Handy–Bessis bounds for a superconducting island with Josephson energy −6 cos φ + 2.4 cos 4φ

A superconducting island has H = 4n² + V in units of its charging energy e²/2C, with V = −6 cos φ + 2.4 cos 4φ. The phase φ has period 2π, and n = −i d/dφ counts Cooper pairs, with no cut-off. Bound the lowest level, E₀.

Bounds, including derived ones, are rounded outwards (lower ones down, upper ones up). Widths come from the printed numbers.

The lowest state has no node, so cₜ = ∫ψ cos tφ dφ are the moments of a positive measure. For a test function h, (H − E)h = R with
  R = −4h″ + (−6 cos φ + 2.4 cos 4φ − E)h.
At E = E₀, ∫Rψ dφ = 0. Taking h = cos tφ gives
  1.2cₜ₊₄ − 3cₜ₊₁ + [4t² − E]cₜ − 3cₜ₋₁ + 1.2cₜ₋₄ = 0
With c₀ = 1, in terms of E, c₁, c₂ and c₃,
  c₄ = (5E + 30c₁)/12
  c₅ = (15 − 20c₁ + 5Ec₁ + 15c₂ − 6c₃)/6
  c₆ = (15c₁ − 86c₂ + 5Ec₂ + 15c₃)/6
  c₇ = (25E + 126c₁ + 60c₂ − 720c₃ + 20Ec₃)/24
  c₈ = (378 − 1600E + 25E² − 10200c₁ + 300Ec₁ + 450c₂)/72

Their Toeplitz matrix must be positive. Where that fails, some h has R > 0, which the integral above forbids at E₀. At E = −3.8,
  h = 20 + 10 cos φ + 2 cos 2φ − cos 4φ
  h″ = −10 cos φ − 8 cos 2φ + 16 cos 4φ
  R = 44.8 − 48 cos φ + 12 cos 2φ + 9 cos 3φ − 19.8 cos 4φ + 15 cos 5φ + 2.4 cos 6φ − 1.2 cos 8φ
R is positive, with minimum 4.3 at φ ≈ ±0.528. As h > 0 too, the local energy E + R/h exceeds E, and E₀ > −3.8 (Barta).
At E = −2.93,
  h = 1610 + 1480 cos φ + 213 cos 2φ − 33 cos 3φ − 60 cos 4φ − 20 cos 5φ − cos 6φ
  h″ = −1480 cos φ − 852 cos 2φ + 297 cos 3φ + 960 cos 4φ + 500 cos 5φ + 36 cos 6φ
  R = 205.3 − 106.2 cos φ − 54.51 cos 2φ + 32.31 cos 3φ + 7.2 cos 4φ − 99.6 cos 5φ + 168.67 cos 6φ − 36.6 cos 7φ − 72 cos 8φ − 24 cos 9φ − 1.2 cos 10φ
R is positive, with minimum 6.6 at φ ≈ ±1.51. Also h > 0, so E₀ > −2.93.
At E = −1.5,
  h = −20 − 30 cos φ − 3 cos 2φ + cos 4φ
  h″ = 30 cos φ + 12 cos 2φ − 16 cos 4φ
  R = 61.2 − 36 cos φ + 33.9 cos 2φ − 30 cos 3φ + 17.5 cos 4φ − 39 cos 5φ − 3.6 cos 6φ + 1.2 cos 8φ
R is positive, with minimum 5.2 at φ = 0. Here h changes sign at φ ≈ ±2.34. Kept only where h < 0, so that hR < 0, the test function is a trial state of energy below E, so E₀ < −1.5.
At E = −2.8,
  h = −795 − 760 cos φ − 110 cos 2φ + 17 cos 3φ + 30 cos 4φ + 10 cos 5φ + cos 6φ
  h″ = 760 cos φ + 440 cos 2φ − 153 cos 3φ − 480 cos 4φ − 250 cos 5φ − 36 cos 6φ
  R = 90 − 35.6 cos φ + 30.2 cos 2φ − 12.4 cos 3φ + 15 cos 4φ + 23 cos 5φ − 15.2 cos 6φ + 17.4 cos 7φ + 36 cos 8φ + 12 cos 9φ + 1.2 cos 10φ
R is positive, with minimum 11 at φ ≈ ±0.417. Here h < 0, so the local energy E + R/h is below E, and E₀ < −2.8.
The table has the best bounds found as more moments are used, each with an exactly checked h. Diagonalization guides the search for E. The interval's width is relative to the first excitation energy, E₁ − E₀ ≈ 5.96.

moments up to | largest parity block | E₀ | width | seconds
harmonic 4 | 3 | [−6.9, 8.5] | 2.6 | 0.02
harmonic 6 | 4 | [−5.2, −0.5] | 0.79 | 0.02
harmonic 8 | 5 | [−3.5, −1.9] | 0.27 | 0.03
harmonic 10 | 6 | [−2.908, −2.821] | 0.015 | 0.03
harmonic 12 | 7 | [−2.874, −2.855] | 0.0032 | 0.03
harmonic 14 | 8 | [−2.86490, −2.86448] | 7.0×10⁻⁵ | 0.04
harmonic 16 | 9 | [−2.864720, −2.864654] | 1.1×10⁻⁵ | 0.06
harmonic 20 | 11 | [−2.86468698, −2.86468686] | 2.0×10⁻⁸ | 0.08

Perturbation theory about the free island multiplies its lowest state by 1 + h₁ + h₂ + …, with
  h₁ = (120 cos φ − 3 cos 4φ)/80
  h₂ = (72000 cos 2φ − 13600 cos 3φ − 4896 cos 5φ + 45 cos 8φ)/256000
Its energy term vanishes at order 3. Its partial sums, of the terms as rounded, compare with the best bounds on E₀ as follows.

order | energy term | sum | (sum − nearer bound)/(E₁ − E₀)
0 and 1 | 0 | 0 | 0.48
2 | −909/200 ≈ −4.55 | −4.55 | −0.28
4 | ≈ 4.41 | −0.14 | 0.46
5 | 189/2048 ≈ 0.09 | −0.05 | 0.47
6 | ≈ −9.13 | −9.18 | −1.1

Let E* be the lowest level for V = −3 cos φ + 2.4 cos 4φ. With test functions h,
  R = −4h″ + (−3 cos φ + 2.4 cos 4φ − E)h
  1.2cₜ₊₄ − 1.5cₜ₊₁ + [4t² − E]cₜ − 1.5cₜ₋₁ + 1.2cₜ₋₄ = 0
  c₄ = (5E + 15c₁)/12
  c₅ = (15 − 40c₁ + 10Ec₁ + 15c₂ − 12c₃)/12
  c₆ = (15c₁ − 172c₂ + 10Ec₂ + 15c₃)/12
At E = −1.05,
  h = 12500 + 7660 cos φ + 590 cos 2φ − 240 cos 3φ − 470 cos 4φ − 100 cos 5φ − cos 6φ
  h″ = −7660 cos φ − 2360 cos 2φ + 2160 cos 3φ + 7520 cos 4φ + 2500 cos 5φ + 36 cos 6φ
  R = 1071 − 110 cos φ − 363.7 cos 2φ + 120 cos 3φ − 63.5 cos 4φ − 206.5 cos 5φ + 712.95 cos 6φ − 286.5 cos 7φ − 564 cos 8φ − 120 cos 9φ − 1.2 cos 10φ
R is positive, with minimum 93 at φ ≈ ±1.56. Also h > 0, so E* > −1.05.
At E = −0.91,
  h = −11900 − 7600 cos φ − 630 cos 2φ + 240 cos 3φ + 450 cos 4φ + 100 cos 5φ + cos 6φ
  h″ = 7600 cos φ + 2520 cos 2φ − 2160 cos 3φ − 7200 cos 4φ − 2500 cos 5φ − 36 cos 6φ
  R = 1111 − 263 cos φ − 368.1 cos 2φ + 8.4 cos 3φ + 139.5 cos 4φ + 294.5 cos 5φ − 761.09 cos 6φ + 286.5 cos 7φ + 540 cos 8φ + 120 cos 9φ + 1.2 cos 10φ
R is positive, with minimum 91 at φ ≈ ±0.355. Here h < 0, so the local energy E + R/h is below E, and E* < −0.91.
Moments up to harmonic 20 put E* in [−0.98106838, −0.98106827], and E* − E₀ in [1.88361848, 1.88361871].